Casimir bounds for Ni₆ as a strip of 4 edge-sharing triangles

All 6 sites are Ni²⁺ (s = 1). H = Σ J Sᵢ·Sⱼ over 9 bonds (model values, cm⁻¹):
J = 20 on 1–2, 4–6
J = 12 on 1–3, 3–5
J = 10 on 2–3, 3–4, 4–5, 5–6
J = −8 on 2–4
Bound E₀, the lowest of its 729 energies, by splitting H into solvable pieces.

Bounds are rounded outwards (lower ones down, upper ones up). Gaps, the slack and its shares come from the printed numbers.

If H is a sum of pieces, E₀ is at least the sum of their lowest eigenvalues. S(A) sums the spins on the sites A, so S(A)² = Σ s(s+1) + 2Σ Sᵢ·Sⱼ. Two such spins of sizes a and b, coupled to c (written a ⊗ b → c), have S(A)·S(B) = [c(c+1) − a(a+1) − b(b+1)]/2.

Minimizing each bond, E₀ ≥ −2×20×1×(1 + 1) − 2×12×1×(1 + 1) − 4×10×1×(1 + 1) − 8×1×1 = −216. That would need S₃·S(1,2,4,5) = −4×2 = −8, below its minimum −5.

A star is a site with some of its neighbours. A linear program shares the couplings among stars:
  10 S₃·S(1,2,4,5) ≥ −10×1×(4 + 1) = −50
  2 S₃·S(1,5) ≥ −2×1×(2 + 1) = −6
  10 S₄·S(5,6) ≥ −10×1×(2 + 1) = −30
  10 S₆·S(4,5) ≥ −10×1×(2 + 1) = −30
  20 S₁·S₂ ≥ −20×1×(1 + 1) = −40
  −8 S₂·S₄ ≥ −8×1×1 = −8
Pairs in several pieces get their full J: 10 + 2 = 12 on 1–3, 3–5; 2×10 = 20 on 4–6. So E₀ ≥ −50 − 6 − 30 − 30 − 40 − 8 = −164. No weights do better: ⟨Sᵢ·Sⱼ⟩ = −2 on 1–2, 3–5, 4–6; −1 on 1–3, 2–3, 3–4, 4–5, 5–6; 1 on 2–4 obeys all such inequalities at this energy. But it makes S(1,2,3)² = 6 + 2×(−2 − 2×1) = −2, below its minimum 0.

Adding triangles:
  5 S(1,2,3)² ≥ 0
  2 S₃·S(1,5) ≥ −2×1×(2 + 1) = −6
  10 S₃·S(4,5) ≥ −10×1×(2 + 1) = −30
  5 S(4,5,6)² ≥ 0
  10 S₁·S₂ ≥ −10×1×(1 + 1) = −20
  −8 S₂·S₄ ≥ −8×1×1 = −8
  10 S₄·S₆ ≥ −10×1×(1 + 1) = −20
Pairs in several pieces get their full J: 2×10 = 20 on 1–2, 4–6; 10 + 2 = 12 on 1–3, 3–5. Subtract the squares' s(s+1) terms, 30×2 = 60. So E₀ ≥ −6 − 30 − 20 − 8 − 20 − 60 = −144. Bicliques such as S(1,4)·S(2,3) gain nothing.

S(A)², S(B)² and S(A)·S(B) commute, so mixed pieces are solvable too, bonded or not:
  8 S₃·S(1,2,4,5) + 2 S(1,2,4,5)² is least at 1 ⊗ 2 → 1: 8×(−3) + 2×6 = −12
  −4 S(1,2)·S(4,5) + 4 S(1,2)² is least at 1 ⊗ 2 → 3: −4×2 + 4×2 = 0
  −2 S₂·S(3,4,5) + S(3,4,5)² is least at 1 ⊗ 1 → 2: −2×1 + 2 = 0
  4 S₃·S(1,2) + 4 S(1,2)² is least at 1 ⊗ 1 → 0: 4×(−2) + 4×2 = 0
  −6 S₄·S(2,5) + S(2,5)² is least at 1 ⊗ 2 → 3: −6×2 + 6 = −6
  10 S₅·S(4,6) + 10 S(4,6)² is least at 1 ⊗ 1 → 0: 10×(−2) + 10×2 = 0
  2 S₃·S₅ ≥ −2×1×(1 + 1) = −4
Pairs in several pieces get their full J: 2×8 + 4 = 20 on 1–2; 8 + 4 = 12 on 1–3; 4 − 4 = 0 on 1–4, 1–5; 8 + 4 − 2 = 10 on 2–3; 4 − 2 − 4 − 6 = −8 on 2–4; 4 + 2 − 2 − 4 = 0 on 2–5; 8 + 2 = 10 on 3–4; 8 + 2×2 = 12 on 3–5; 10 + 4 + 2 − 6 = 10 on 4–5. Subtract the squares' s(s+1) terms, 49×2 = 98. So E₀ ≥ −12 − 6 − 4 − 98 = −120.

Any state's mean energy bounds E₀ from above. A collinear state with 2, 4, 5 down frustrates 1–3, 4–5 and gives −2×20 − 12 − 3×10 − 8 + 10 + 12 = −68. In a coupled state Sᵢ acts as gᵢS(A) (projection theorem), with g = 1 at first. Joining A to B adds the energy K times the product S(A)·S(B), where K = Σ J gᵢgⱼ over the bonds between them:
  Align S(3,6) to 2: g = 1/2.
  Align S(4,5) to 2: g = 1/2, inner bonds 10×1 = 10.
  S₁ with S₂, 1 ⊗ 1 → 0: product (0 − 2 − 2)/2 = −2, K = 20, energy −40.
  S(3,6) with S(4,5), 2 ⊗ 2 → 0: product (0 − 6 − 6)/2 = −6, K = 2×10×(1/2)×(1/2) + 12×(1/2)×(1/2) + 20×(1/2)×(1/2) = 13, energy −78.
So E₀ ≤ 10 − 40 − 78 = −108, with S = 0.

method | certified E₀ | relative gap to −111.91
9 bonds | ≥ −216.00 | 93%
+ 32 stars | ≥ −164.00 | 47%
+ 4 triangles | ≥ −144.00 | 29%
+ 3 bicliques | ≥ −144.00 | 29%
7 pieces as above | ≥ −120.00 | 7.2%
SDP, ⟨O†O⟩ ≥ 0 for O linear in the spins (15 moments, <0.1 s) | ≥ −141.23 | 26%
SDP, O quadratic (135 moments, <0.1 s) | ≥ −112.70 | 0.71%
collinear | ≤ −68.00 | 39%
coupled | ≤ −108.00 | 3.5%
diagonalization (blocks ≤ 40, <0.1 s) | −111.92 to −111.91 | 0

Uncertified ⟨Sᵢ·Sⱼ⟩ in the ground state (coupled state in brackets): −1.939 (−2.000) on 1–2, 0.112 (0.000) on 1–3, −0.189 (0.000) on 2–3, 0.476 (0.000) on 2–4, −0.994 (−1.500) on 3–4, −1.777 (−1.500) on 3–5, 0.769 (1.000) on 4–5, −1.736 (−1.500) on 4–6, −1.050 (−1.500) on 5–6. The last split's slack, −111.91 + 120 = 8.09, divides among its pieces by how far their means in that state (from unrounded correlations) exceed their minima:
piece | mean | minimum | share
−6 S₄·S(2,5) + S(2,5)² | −3.38 | −6 | 32%
10 S₅·S(4,6) + 10 S(4,6)² | 2.5 | 0 | 31%
−2 S₂·S(3,4,5) + S(3,4,5)² | 1.33 | 0 | 16%
8 S₃·S(1,2,4,5) + 2 S(1,2,4,5)² | −11.39 | −12 | 8%
2 S₃·S₅ | −3.55 | −4 | 6%
−4 S(1,2)·S(4,5) + 4 S(1,2)² | 0.41 | 0 | 5%
4 S₃·S(1,2) + 4 S(1,2)² | 0.18 | 0 | 2%

Diagonalization finds S = 0 for the ground state. It puts other total spins, led by 1, above −103.61, so at least 8.3 cm⁻¹ higher.